Sharing the kinetic energy among the terms of the potential −4/r + r

In the continuum in three dimensions, H = −∇² + V(r) (ħ = 1, mass ½), with V(r) = −4/r + r. Bound the lowest level E for ℓ = 0, ℓ = 1 and ℓ = 3 by splitting H into two one-term problems. Errors, in brackets, are relative to the kinetic energy.

Bounds are rounded outwards (lower ones down, upper ones up), and the scaled levels ε are rounded down. Errors come from the printed numbers.

Give each term a share x of T = −∇². The lowest level of a sum is at least the sum of the lowest levels, which by scaling are 16ε/x for −4/r and x^(1/3) ε for r. Each ε is the level for coefficients of unit size. It depends on λ, where the centrifugal term is (λ² − ¼)/r². For −1/r, ε = −1/(1 + 2λ)². Validated node counts bound ε from below in the other cases. The best shares make ⟨T⟩ equal in the pieces' own ground states. Next, λ²/r² can have its own shares y, so that a piece's kinetic part is proportional to x(−d²/dr² − 1/(4r²)) + yλ²/r², and its own λ is λ√(y/x). The best y make the pieces agree on ⟨1/r²⟩ too. Moments are uncertified, as is a piece's slack, which is its energy in the true state minus its lowest level. Errors are measured from the middle of the true level's interval.

For ℓ = 0, λ = 0.5, and the true level has −3.28758 < E < −3.28757, ⟨T⟩ ≈ 4.65 and ⟨1/r²⟩ ≈ 9.08. With ε = −0.25 and 2.3381, equal shares give −8.000 + 1.856, or E ≥ −6.15 (62%), and ⟨T⟩ ≈ 16.0 and 1.24. Shares 0.9307 and 0.0693 give −4.2978 + 0.9604, or E ≥ −3.338 (1.1%), with ⟨T⟩ ≈ 4.62 and 4.62, and ⟨1/r²⟩ ≈ 9.24 and 6.67. With both kinds of share:
term | x | y | own λ | ε | level | ⟨1/r²⟩ | share of slack
−4/r | 0.89 | 0.9647 | 0.52056 | −0.240029 | −4.3151 | 9.13 | 14%
r | 0.11 | 0.0353 | 0.28324 | 2.08776 | 1.0003 | 9.13 | 86%
This sums to E ≥ −3.315 (0.59%), so y removes 46% of the error. The radial function exp(−½r/b) has ⟨H⟩ ≈ 0.25/b² − 2/b + 3b. At b = 0.231 that is 4.68507 − 8.65801 + 0.69300, so E ≤ −3.2799 (0.17%). The radial function exp(−½(r/b)^1.1) has ⟨H⟩ ≈ 0.3529315/b² − 2.37215/b + 2.45399b. At b = 0.276 that is 4.63311 − 8.59475 + 0.67730, so E ≤ −3.2843 (0.070%).

For ℓ = 1, λ = 1.5, and the true level has 0.874448 < E < 0.874449, ⟨T⟩ ≈ 2.30 and ⟨1/r²⟩ ≈ 0.719. With ε = −0.0625 and 3.36125, equal shares give −2.000 + 2.668, or E ≥ 0.66 (9.3%), and ⟨T⟩ ≈ 4.00 and 1.78. Shares 0.66 and 0.34 give −1.5152 + 2.3460, or E ≥ 0.830 (1.9%), with ⟨T⟩ ≈ 2.30 and 2.30, and ⟨1/r²⟩ ≈ 0.765 and 0.645. With both kinds of share:
term | x | y | own λ | ε | level | ⟨1/r²⟩
−4/r | 0.47 | 0.733 | 1.8732 | −0.044387 | −1.51105 | 0.723
r | 0.53 | 0.267 | 1.0647 | 2.93755 | 2.37726 | 0.722
This sums to E ≥ 0.8662 (0.36%), so y removes 81% of the error. The radial function r exp(−½(r/b)^1.3) has ⟨H⟩ ≈ 0.7617286/b² − 1.7326686/b + 2.75581b. At b = 0.576 that is 2.295912 − 3.008105 + 1.587347, so E ≤ 0.87516 (0.031%).

For ℓ = 3, λ = 3.5, and the true level has 3.682268 < E < 3.682269, ⟨T⟩ ≈ 2.21 and ⟨1/r²⟩ ≈ 0.148. With ε = −0.015625 and 5.05092, equal shares give −0.500 + 4.009, or E ≥ 3.50 (8.2%), and ⟨T⟩ ≈ 1.00 and 2.67. Shares 0.336 and 0.664 give −0.7440 + 4.4065, or E ≥ 3.662 (0.92%), with ⟨T⟩ ≈ 2.21 and 2.21, and ⟨1/r²⟩ ≈ 0.158 and 0.145. With both kinds of share:
term | x | y | own λ | ε | level | ⟨1/r²⟩
−4/r | 0.16 | 0.371 | 5.3296 | −0.00735634 | −0.735634 | 0.148
r | 0.84 | 0.629 | 3.0287 | 4.68113 | 4.416828 | 0.148
This sums to E ≥ 3.6811 (0.053%), so y removes 94% of the error. The radial function r³ exp(−½(r/b)^1.5) has ⟨H⟩ ≈ 1.823601/b² − 1.337632/b + 3.241958b. At b = 0.909 that is 2.206999 − 1.471542 + 2.946940, so E ≤ 3.68240 (0.0060%).